Cutting planes from counting electrons and coupling spins: 10 electrons in 8 orbitals of the triplet O[C]S with its C–S bond stretched to 2.70 Å

The triplet CH₂OS (SMILES O[C]S), with its C–S bond stretched from 1.69 to 2.70 Å. Bond lengths in Å: S–H5 1.36. We keep 10 electrons in 8 localized ROHF/6-31G* orbitals of the triplet, and freeze the other 22. Filled in the mean field: 1 = σ(S–H5), 2 = s(C), 3 = p(O), 4 = p(S). Half filled: 5 = p′(S), 6 = p(C). Empty: 7 = p′(C), 8 = σ*(S–H5).

H = Σ h_pq E_pq + ½ Σ (pq|rs)(E_pq E_rs − δ_qr E_ps), where E_pq = a_p†a_q + b_p†b_q, and a and b annihilate up and down electrons. Our bounds are for this finite model, defined by these rounded integrals, with h_pq = h_qp, (pq|rs) = (qp|rs) = (rs|pq) and all others zero. Repulsion integrals under 8 were replaced by their mean field. All energies are in millihartree.
h11 = −3290, h22 = −3344, h33 = −2997, h44 = −2891, h55 = −2974, h66 = −3009, h77 = −3009, h88 = −2523, h12 = −6, h14 = −1, h15 = 32, h16 = −8, h17 = 16, h18 = −206, h23 = −3, h24 = 10, h25 = −3, h26 = 59, h27 = −96, h34 = 6, h35 = −19, h36 = −14, h37 = −126, h46 = −16, h47 = 18, h56 = −19, h57 = −3, h67 = 8, h68 = −17, h78 = 10
(11|11) = 623, (11|22) = 196, (11|33) = 135, (11|44) = 390, (11|55) = 389, (11|66) = 173, (11|77) = 176, (11|88) = 544, (22|22) = 602, (22|33) = 313, (22|44) = 210, (22|55) = 247, (22|66) = 531, (22|77) = 531, (22|88) = 194, (33|33) = 689, (33|44) = 148, (33|55) = 163, (33|66) = 369, (33|77) = 421, (33|88) = 136, (44|44) = 463, (44|55) = 410, (44|66) = 185, (44|77) = 193, (44|88) = 377, (55|55) = 459, (55|66) = 214, (55|77) = 223, (55|88) = 375, (66|66) = 567, (66|77) = 514, (66|88) = 173, (77|77) = 576, (77|88) = 177, (88|88) = 528
(14|14) = 25, (15|15) = 25, (18|18) = 135, (23|23) = 9, (25|25) = 25, (26|26) = 97, (27|27) = 92, (37|37) = 78, (45|45) = 25, (48|48) = 20, (57|57) = 13, (58|58) = 20, (67|67) = 27
(11|16) = 10, (11|18) = −42, (11|25) = −37, (11|26) = −14, (11|27) = 9, (11|37) = 12, (11|46) = −9, (11|47) = 11, (11|57) = 31, (22|15) = −11, (22|17) = −8, (22|18) = 17, (22|25) = 69, (22|27) = 14, (22|36) = 10, (22|37) = 75, (22|46) = 13, (22|47) = −14, (22|57) = −30, (22|68) = 8, (33|18) = 9, (33|25) = 32, (33|35) = 23, (33|36) = −15, (33|37) = −118, (33|46) = 8, (33|47) = −11, (33|57) = −29, (44|18) = 71, (44|25) = −40, (44|26) = −10, (44|27) = 16, (44|37) = 14, (44|46) = −12, (44|47) = 14, (44|57) = 32, (55|18) = 72, (55|25) = −42, (55|26) = −11, (55|27) = 14, (55|37) = 18, (55|46) = −8, (55|47) = 9, (55|57) = 34, (66|15) = −9, (66|18) = 12, (66|25) = 65, (66|27) = 11, (66|36) = 9, (66|37) = 54, (66|46) = 14, (66|47) = −14, (66|57) = −30, (66|68) = 10, (77|15) = −8, (77|17) = −8, (77|18) = 16, (77|25) = 62, (77|27) = 16, (77|37) = 54, (77|46) = 12, (77|47) = −16, (77|57) = −35, (77|68) = 9, (88|16) = 8, (88|18) = −57, (88|25) = −35, (88|26) = −11, (88|27) = 11, (88|37) = 12, (88|46) = −9, (88|47) = 10, (88|57) = 29
(14|48) = 19, (15|58) = 20, (18|25) = −10, (18|57) = 9, (23|27) = 26, (25|27) = −13, (25|37) = 11, (25|57) = −14, (26|56) = 20, (27|57) = 18, (35|37) = −11, (36|37) = 9, (36|67) = 8

How far can a lower bound on the energy E of the lowest triplet be raised by linear inequalities that can be derived by hand, with no new matrix conditions? The variational 2-RDM (two-electron reduced density matrix) lower bound, or bootstrap, is a semidefinite program. Its unknowns are the one- and two-body moments (expectation values), and it minimizes ⟨H⟩ under conditions that the true state meets. The moments that it finds, the minimizer, need not be those of any state. They can be taken real, and averaged over spin rotations. For an open shell, averaging over rotations makes the program smaller but the bound weaker. We start with the sum rules ⟨N⟩ = 10, ⟨E_pq N⟩ = 10⟨E_pq⟩ and ⟨S²⟩ = 2, and with ⟨O†O⟩ ≥ 0 for every O that removes two electrons (the P condition), adds two (Q) or moves one (G). At each step we try several further conditions, and keep the cheapest that gains at least three quarters as much as the best.

For orbital 1, say, n1 = E11, m1 = 2 − n1, q1 = n1 − 1, S1 is its spin, and z1, s1 and d1 project on zero, single and double occupation. A configuration lists the number of electrons in each orbital. The upper bound comes from a trial state, here the lowest triplet eigenvector, at −18207.793. Its main configurations, with their weights rounded down, are 22221100 95.9%, 20221120 1.2%, 02221102 0.91%, 21221110 0.69%, 22021120 0.39%, 12221101 0.20%. Numbers are computed in floating point unless they are called proved. Proved bounds are rounded outwards. Unproved energies and gains can be off by 1 in their last digit, as we round them so that they add up. Working uses the printed numbers, an expectation value given without working uses the unrounded moments, and a 0 may be a small number rounded.

Step 1. P, Q and G give −18216.913, which leaves a gap of 9.120. We show a few of the moments, rounded, in units of 10⁻⁴. We mostly pick ones that differ a lot from the trial state's, or that a test below depends on.
moment | meaning | trial state | minimizer
q5 | excess electrons in p′(S) | 6 | 369
s5 | p′(S) singly occupied | 9967 | 9596
z2 | s(C) empty | 134 | 277
S1·S6 | spin correlation of σ(S–H5) and p(C) | 4 | 56
S2·S6 | spin correlation of s(C) and p(C) | 21 | 148
S6·S8 | spin correlation of p(C) and σ*(S–H5) | 3 | 56
E72² | a pair from s(C) to p′(C) | −2257 | −2933
Against the trial state, the minimizer changes the terms of H that move no electrons by +18.32. Among the others, it saves most on moving a pair from s(C) to p′(C) (−6.22), then an electron from p′(S) to p′(C) (−3.17), then an electron from s(C) to p′(S) (−2.58).

To find the numbered tests, we scan thousands of simple inequalities at the minimizer, and pick a few that it breaks, favouring short ones with a large estimated gain.

(1) W = S2·S3 − 3 S2·S6 vanishes unless s(C) has an unpaired electron. If only orbital 3 has one too, W ≥ −¾, and if only 6 has, W ≥ −¾. If both have, W is −½ in the quartet and ½ ± ½√13 in the doublets. So, rounding down, W ≥ −(11/8) s2.
⟨(11/8) s2 + S2·S3 − 3 S2·S6⟩ = (11/8)(83) + 2 − 3(148) ≈ −328, which is impossible. The trial state gives 59. Mixing in 328/387 ≈ 85% of the trial state would repair it, so alone it can close at most that much of the gap.

(2) While σ(S–H5) holds one electron, the other orbitals have spin ½ or 3/2, to make 1 in all. Then S1·S = ½(S² + S1² − (S − S1)²) is 1 or −½. So S1·S ≤ s1.
⟨S1·S⟩ = ⟨¾ s1 + S1·S2 + S1·S3 + S1·S4 + S1·S5 + S1·S6 + S1·S7 + S1·S8⟩ = ¾(32) + 10 + 10 + 26 + 4 + 56 + 38 + (−1) = 167
⟨s1 − S1·S⟩ = 32 − 167 = −135, which is impossible. The trial state gives 6.7.

(3) Let T = S1 + S8, the spin of σ(S–H5) and σ*(S–H5), and R = S − T. They must couple to spin 1, so T·S = ½(S² + T² − R²) is 0 if T² = 0, and otherwise has these ranges: T² = ¾, −½ to 1; T² = 2, −1 to 2. So 4 T² − 3 T·S ≥ 0.
⟨T²⟩ = ⟨¾ s1 + ¾ s8 + 2 S1·S8⟩ = ¾(32) + ¾(8) + 2(−1) = 28
⟨T·R⟩ = ⟨S1·S2 + S1·S3 + S1·S4 + S1·S5 + S1·S6 + S1·S7 + S2·S8 + S3·S8 + S4·S8 + S5·S8 + S6·S8 + S7·S8⟩ = 10 + 10 + 26 + 4 + 56 + 38 + 6 + (−2) + 12 + 0 + 56 + 8 = 224
With T·S = T² + T·R, ⟨4 T² − 3 T·S⟩ = ⟨T² − 3 T·R⟩ = 28 − 3(224) = −644, which is impossible. The trial state gives 85.

A condition's cost is its number of Lagrange multipliers: one for an equation or inequality, and r(r + 1)/2 for each spin block with r rows, which makes 6304 for P, Q and G. Its gain is the rise in the bound when we add it and solve again.
condition | cost | gain
(1) alone | 1 | 1.034
(2) alone | 1 | 0.334
(3) alone | 1 | 0.464
(1), (2) and (3) | 3 | 1.635
(2) for every choice of orbitals | 8 | 1.242
(3) for every choice of orbitals | 28 | 1.496
(1) for every choice of orbitals | 336 | 1.929
We keep (1), (2) and (3), and the gap falls to 7.485.

Step 2.
moment | meaning | trial state | minimizer
q5 | excess electrons in p′(S) | 6 | 314
s5 | p′(S) singly occupied | 9967 | 9638
m2n7 | holes in s(C) times electrons in p′(C) | 626 | 1018
S2·S6 | spin correlation of s(C) and p(C) | 21 | 90
E52 | an electron from s(C) to p′(S) | −258 | −620

(4) An odd number of electrons in s(C), p(O), p(C) and p′(C) leaves a net spin. With Y = m2 + m3 − q6 − n7 and T = S2 − S3 − S6 + S7, Y + 2Tz is odd, so its square is at least 1, and averaging over rotations gives 3Y² + 4T² ≥ 3.
⟨Y²⟩ = ⟨1 + m2 + m3 + n7 + 2 z2 + 2 z3 − s6 + 2 d7 + 2 m2m3 − 2 m2q6 − 2 m2n7 − 2 m3q6 − 2 m3n7 + 2 q6n7⟩ = 10000 + 595 + 172 + 896 + 2(201) + 2(65) − 9765 + 2(262) + 2(146) − 2(74) − 2(1018) − 2(75) − 2(318) + 2(−61) = 154
⟨T²⟩ = ⟨¾ s2 + ¾ s3 + ¾ s6 + ¾ s7 − 2 S2·S3 − 2 S2·S6 + 2 S2·S7 + 2 S3·S6 − 2 S3·S7 − 2 S6·S7⟩ = ¾(193) + ¾(42) + ¾(9765) + ¾(373) − 2(3) − 2(90) + 2(34) + 2(−42) − 2(−13) − 2(184) ≈ 7236
⟨3Y² + 4T² − 3⟩ = 3(154) + 4(7236) − 30000 = −594, which is impossible. The trial state gives 514. So alone it can close at most 594/1108 ≈ 54% of the gap.

(5) W = S2·S5 − 3 S2·S6 vanishes unless s(C) has an unpaired electron. If only orbital 5 has one too, W ≥ −¾, and if only 6 has, W ≥ −¾. If both have, W is −½ in the quartet and ½ ± ½√13 in the doublets. So, rounding down, W ≥ −(11/8) s2.
⟨(11/8) s2 + S2·S5 − 3 S2·S6⟩ = (11/8)(193) + (−128) − 3(90) ≈ −133, which is impossible. The trial state gives 29.6. So alone it can close at most 133/162.6 ≈ 82% of the gap.

(6) The spin of p(C) can couple to s(C) only while that holds one electron, and S2·S6 is −¾ in a singlet and ¼ in a triplet. So S2·S6 ≤ ¼ s2.
⟨¼ s2 − S2·S6⟩ = ¼(193) − 90 ≈ −42, which is impossible. The trial state gives 1.3.

condition | cost | gain
(4) alone | 1 | 0.201
(5) alone | 1 | 0.380
(6) alone | 1 | 0.534
(4), (5) and (6) | 3 | 0.721
(6) for every choice of orbitals | 56 | 1.076
(5) for every choice of orbitals | 336 | 0.530
We keep (6) for every choice of orbitals, and the gap falls to 6.409.

Step 3.
moment | meaning | trial state | minimizer
q6 | excess electrons in p(C) | 1 | −408
s6 | p(C) singly occupied | 9998 | 9557
S3·S6 | spin correlation of p(O) and p(C) | −10 | −53
E52 | an electron from s(C) to p′(S) | −258 | −562
E51E85 | electrons from σ(S–H5) to p′(S) and from p′(S) to σ*(S–H5) | −578 | −905

(7) The spin of p(C) can couple to p(O) only while that holds one electron. So S3·S6 ≥ −¾ s3.
⟨¾ s3 + S3·S6⟩ = ¾(53) + (−53) = −13.25, which is impossible. The trial state gives 5.5. So alone it can close at most 13.25/18.75 ≈ 71% of the gap.

(8) An odd number of electrons in σ(S–H5), s(C) and σ*(S–H5) leaves a net spin. With Y = m1 + m2 − 2 q6 − n8 − 1 and T = S1 + S2 − S8, Y + 2Tz is odd, so 3Y² + 4T² ≥ 3.
⟨Y²⟩ = ⟨5 − m1 − m2 + 4 q6 + 3 n8 + 2 z1 + 2 z2 − 4 s6 + 2 d8 + 2 m1m2 − 4 m1q6 − 2 m1n8 − 4 m2q6 − 2 m2n8 + 4 q6n8⟩ = 50000 − 241 − 514 + 4(−408) + 3(261) + 2(110) + 2(202) − 4(9557) + 2(128) + 2(143) − 4(43) − 2(481) − 4(131) − 2(203) + 4(26) = 9374
⟨T²⟩ = ⟨¾ s1 + ¾ s2 + ¾ s8 + 2 S1·S2 − 2 S1·S8 − 2 S2·S8⟩ = ¾(21) + ¾(109) + ¾(4) + 2(−2) − 2(0) − 2(1) = 94.5
⟨3Y² + 4T² − 3⟩ = 3(9374) + 4(94.5) − 30000 = −1500, which is impossible. The trial state gives 213.

(9) Let F be the part of H on σ(S–H5), p′(S) and σ*(S–H5), with the mean field of electrons outside (2 in orbital 2, 2 in orbital 3, 2 in orbital 4, 1 in orbital 6), which makes h11 = −1700, h55 = −1170, h88 = −956, h15 = 1, h18 = −19 and h58 = 0.
Diagonalizing it for each number of electrons and spin that can occur there, and rounding down to eighths, shows that F is at least: (0, 0) 0, (1, ½) −1700.5, (2, 0) −2797.75, (2, 1) −2507.5, (3, ½) −3208.5, (3, 3/2) −2698, (4, 0) −3174.375, (4, 1) −2845.375, (5, ½) −2425.125, (6, 0) −1170.
With X = n1 + n5 + n8 − 3 and T = S1 + S5 + S8, it follows that F ≥ L = −3279.75 − 181 X + 286 X² + 95 T². This is a subsystem constraint.
As plain numbers, the minimizer has ⟨F⟩ = −3205.94, ⟨X⟩ = 0.0198, ⟨X²⟩ = 0.0289 and ⟨T²⟩ = 0.7336, so ⟨F − L⟩ = −3205.94 + 3279.75 + 181(0.0198) − 286(0.0289) − 95(0.7336) ≈ −0.56, which is impossible. The trial state gives 0.36. So alone it can close at most 0.56/0.92 ≈ 61% of the gap.

condition | cost | gain
(7) alone | 1 | 0.037
(8) alone | 1 | 0.116
(9) alone | 1 | 0.027
(5) alone | 1 | 0.079
(7), (8) and (9) | 3 | 0.178
(7) for every choice of orbitals | 56 | 0.088
(5) for every choice of orbitals | 336 | 0.106
We keep (7), (8) and (9), and the gap falls to 6.231.

Step 4.
moment | meaning | trial state | minimizer
q6 | excess electrons in p(C) | 1 | −368
s6 | p(C) singly occupied | 9998 | 9584
m2n7 | holes in s(C) times electrons in p′(C) | 626 | 893
S4·S7 | spin correlation of p(S) and p′(C) | 0 | 32
E52 | an electron from s(C) to p′(S) | −258 | −547
Against the trial state, the minimizer changes the terms of H that move no electrons by +14.20. Among the others, it saves most on moving an electron from s(C) to p′(S) (−3.44), then a pair from s(C) to p(C) (−2.21), then an electron from σ(S–H5) to σ*(S–H5) (−2.07).

(10) An odd number of electrons in s(C) and p(O) leaves a net spin. With Y = m2 + m3 − 2 n7 + 1 and T = S2 + S3, Y + 2Tz is odd, so 3Y² + 4T² ≥ 3.
⟨Y²⟩ = ⟨1 + 3 m2 + 3 m3 + 2 z2 + 2 z3 + 8 d7 + 2 m2m3 − 4 m2n7 − 4 m3n7⟩ = 10000 + 3(503) + 3(168) + 2(196) + 2(58) + 8(218) + 2(132) − 4(893) − 4(313) = 9705
⟨T²⟩ = ⟨¾ s2 + ¾ s3 + 2 S2·S3⟩ = ¾(112) + ¾(51) + 2(2) ≈ 126
⟨3Y² + 4T² − 3⟩ = 3(9705) + 4(126) − 30000 = −381, which is impossible. The trial state gives 206. So alone it can close at most 381/587 ≈ 65% of the gap.

(11) While p(S) holds one electron, the other orbitals have spin ½ or 3/2, to make 1 in all. Then S4·S = ½(S² + S4² − (S − S4)²) is 1 or −½. So S4·S ≤ s4.
⟨S4·S⟩ = ⟨¾ s4 + S1·S4 + S2·S4 + S3·S4 + S4·S5 + S4·S6 + S4·S7 + S4·S8⟩ = ¾(128) + 7 + 28 + 0 + 6 + 32 + 32 + 2 = 203
⟨s4 − S4·S⟩ = 128 − 203 = −75, which is impossible. The trial state gives 0.2.

condition | cost | gain
(10) alone | 1 | 0.024
(11) alone | 1 | 0.168
(5) alone | 1 | 0.072
(11) for every choice of orbitals | 8 | 0.216
(10) for every choice of orbitals | 168 | 0.027
(5) for every choice of orbitals | 336 | 0.087
We keep (11) alone, and the gap falls to 6.063.

In one more step we solve with 4 conditions, but the one that we would keep narrows the gap by under 1%. We stop without it.

Erdahl's T1 condition is ⟨O†O + OO†⟩ ≥ 0 for any sum O of products of three annihilators. The three-body terms cancel. T2 is like T1, but for products of a creator followed by two annihilators. T2′ extends T2 by letting each of its two squares add its own single annihilators, on any of the same orbitals, to O.
These four additions cost 63, and close 34% of the gap. Leaving out each addition in turn would lose 0.140, 1.285, 0.180 and 0.168. For comparison, P, Q and G would leave 3.190 with all of T1 at a cost of 15792, or 0.340 with all of T2′ at a cost of 164856. On top of all of T2′, our inequalities would still gain 0.009, so it doesn't imply them all.

For the member of the multiplet with Sz = S, which S₊ annihilates, instead of the average over rotations, P, Q and G alone would cost 18200 and leave an energy gap of 1.343.

For the conditions that we kept, the Lagrange multipliers write H as a constant plus terms with nonnegative expectation values (a sum-of-squares certificate, too long to print). Rounding them and the trial state, checking in exact arithmetic and rounding the result outwards proves −18213.857 ≤ E ≤ −18207.793.
Evaluating the certificate in the trial state shows where the remaining gap is, rounded so as to add up: 0.427 in P, 1.541 in Q, 3.768 in G, 0.047 in (1), (2) and (3), 0.192 in (6) for every choice of orbitals, 0.087 in (7), (8) and (9) and 0.001 in (11).